When do the charges 9 and −10 bind the state (0,0,1)?

An electron in ℝ³ has H = −½Δ − 9/r_A + 10/r_B in atomic units, with A and B fixed R apart. In ξ = (r_A+r_B)/R and η = (r_B−r_A)/R, that state has axial angular momentum m = 1, no node in ξ and no node in η. We enclose the critical distance R* beyond which its energy E is negative.

Bounds are rounded outwards (lower ones down, upper ones up). Gaps and percentages come from the printed bounds, and the last table's shares are rounded down.

Far apart it is A's n = 2 parabolic state with n₁ = 0 and n₂ = 0, and E ≈ −81/8 + 10/R, whose first two terms cancel at R = 80/81. By scaling, a level once bound stays so as R grows. At zero energy, 2r_Ar_B·H splits into X = −∂(ξ²−1)∂ + 1/(ξ²−1) + Rξ and Y = −∂(1−η²)∂ + 1/(1−η²) − 19Rη. The state is bound exactly when X's lowest eigenvalue α and Y's lowest β have α + β < 0.
Put κ² = 2R and x = κ(ξ−1). Expand in Laguerre functions, f = √x e^(−x/2) Σ cₖLₖ⁽¹⁾(x), whose squared norms go as the binomials C(k+1,1). X is the diagonal κ(2k+2) + κ²/2 + ¼, plus D†D with D = x d/dx + ½, minus 0.5κ/(x+2κ). D†D is a sum of squares, Σ ¼C(k+1,1)[k·cₖ₋₁ − (k+2)cₖ₊₁]². The last term is −1/4 plus more squares, since f²x/(x+2κ) is the minimum of (f−d)² + xd²/(2κ) over a second series d with coefficients dₖ. On series Σ (2l+1)uₗPₗ⁽¹⁾(η) of associated Legendre functions, Y has the form Σ C(l+1,2)[(2l+1)(l²+l−19R)uₗ² + 19R(l+2)(uₗ−uₗ₊₁)²]. Dropping squares lowers every eigenvalue, setting coefficients to zero raises it, and the negative pivots of Gaussian elimination count a form's negative eigenvalues. Forms are shown rounded, but their pivots come from the exact ones.

Take κ = 1.17, so R = 0.68445, and drop the squares that reach k ≥ 4 or l ≥ 6. X − 3.4 leaves a tail ≥ 8.98 and
−0.3756c₀² + 3.929c₁² + 12.91c₂² + 26.58c₃² + 0.25(2c₁)² + 0.5(c₀ − 3c₂)² + 0.75(2c₁ − 4c₃)² + 0.25(c₀ − d₀)² + 0.5(c₁ − d₁)² + 0.75(c₂ − d₂)² + (c₃ − d₃)² + 0.2137(d₀ − d₁)² + 0.6410(d₁ − d₂)² + 1.282(d₂ − d₃)²,
with the pivots 0.464 (d₀), 0.240 (c₀), 1.20 (d₁), 8.22 (c₁), 2.32 (d₂), 7.77 (c₂), 1.52 (d₃), 34.3 (c₃), so α ≥ 3.4. Y + 3.4 leaves a tail ≥ 32.3 and this matrix:
l | diagonal | to l+1 | pivot
1 | 16.2 | −39.01 | 16.2
2 | 141 | −156.1 | 47.0
3 | 646.8 | −390.1 | 129
4 | 2106 | −780.3 | 927
5 | 4146 | – | 3489
With no negative pivot, β ≥ −3.4, so R* ≥ 0.68445.

Take κ = 1.2, so R = 0.72, and zero the coefficients with k ≥ 4 or l ≥ 6. X − 3.65 leaves the form
−0.53c₀² + 3.74c₁² + 12.81c₂² + 26.68c₃² + 0.25(2c₁)² + 0.5(c₀ − 3c₂)² + 0.75(2c₁ − 4c₃)² + (3c₂)² + 1.25(4c₃)² + 0.25(c₀ − d₀)² + 0.5(c₁ − d₁)² + 0.75(c₂ − d₂)² + (c₃ − d₃)² + 0.2083(d₀ − d₁)² + 0.625(d₁ − d₂)² + 1.25(d₂ − d₃)² + 2.083d₃²,
with the pivots 0.458 (d₀), 0.0836 (c₀), 1.08 (d₁), 8.01 (c₁), 2.25 (d₂), −5.49 (c₂), 3.86 (d₃), 55.1 (c₃), so α < 3.65. Y + 3.65 leaves this matrix:
l | diagonal | to l+1 | pivot
1 | 16.95 | −41.04 | 17.0
2 | 144.8 | −164.2 | 45.4
3 | 657.3 | −410.4 | 63.5
4 | 2129 | −820.8 | −524
5 | 5552 | – | 6837
With one negative pivot, β < −3.65, so R* < 0.72.

With R tuned, longer cuts close in on R*:
Laguerre terms | Legendre terms | R* ≥ | R* < | gap/R* | time
2 | 2 | 0.379 | 0.948 | 80% | 10 ms
2 | 3 | 0.573 | 0.744 | 24% | 10 ms
3 | 4 | 0.697 | 0.715 | 2.5% | 20 ms
4 | 5 | 0.7080 | 0.7134 | 0.76% | 30 ms
6 | 5 | 0.71161 | 0.71255 | 0.13% | 30 ms
9 | 6 | 0.712376 | 0.712398 | 0.0031% | 50 ms
13 | 7 | 0.71239304 | 0.71239362 | 8.1×10⁻⁵% | 70 ms
The estimate 80/81 was 39% too large.

Past 0.712, separation at E < 0 encloses the energy:
R | E | share of −81/8, at least | large-R series
0.78 | [−0.319, −0.318] | 3.1% | 2.70
0.93 | [−1.17, −1.16] | 11% | 0.628
1.1 | [−2.11, −2.10] | 20% | −1.03
1.4 | [−3.49, −3.48] | 34% | −2.98
2.1 | [−5.50, −5.49] | 54% | −5.36
3.6 | [−7.37, −7.36] | 72% | −7.35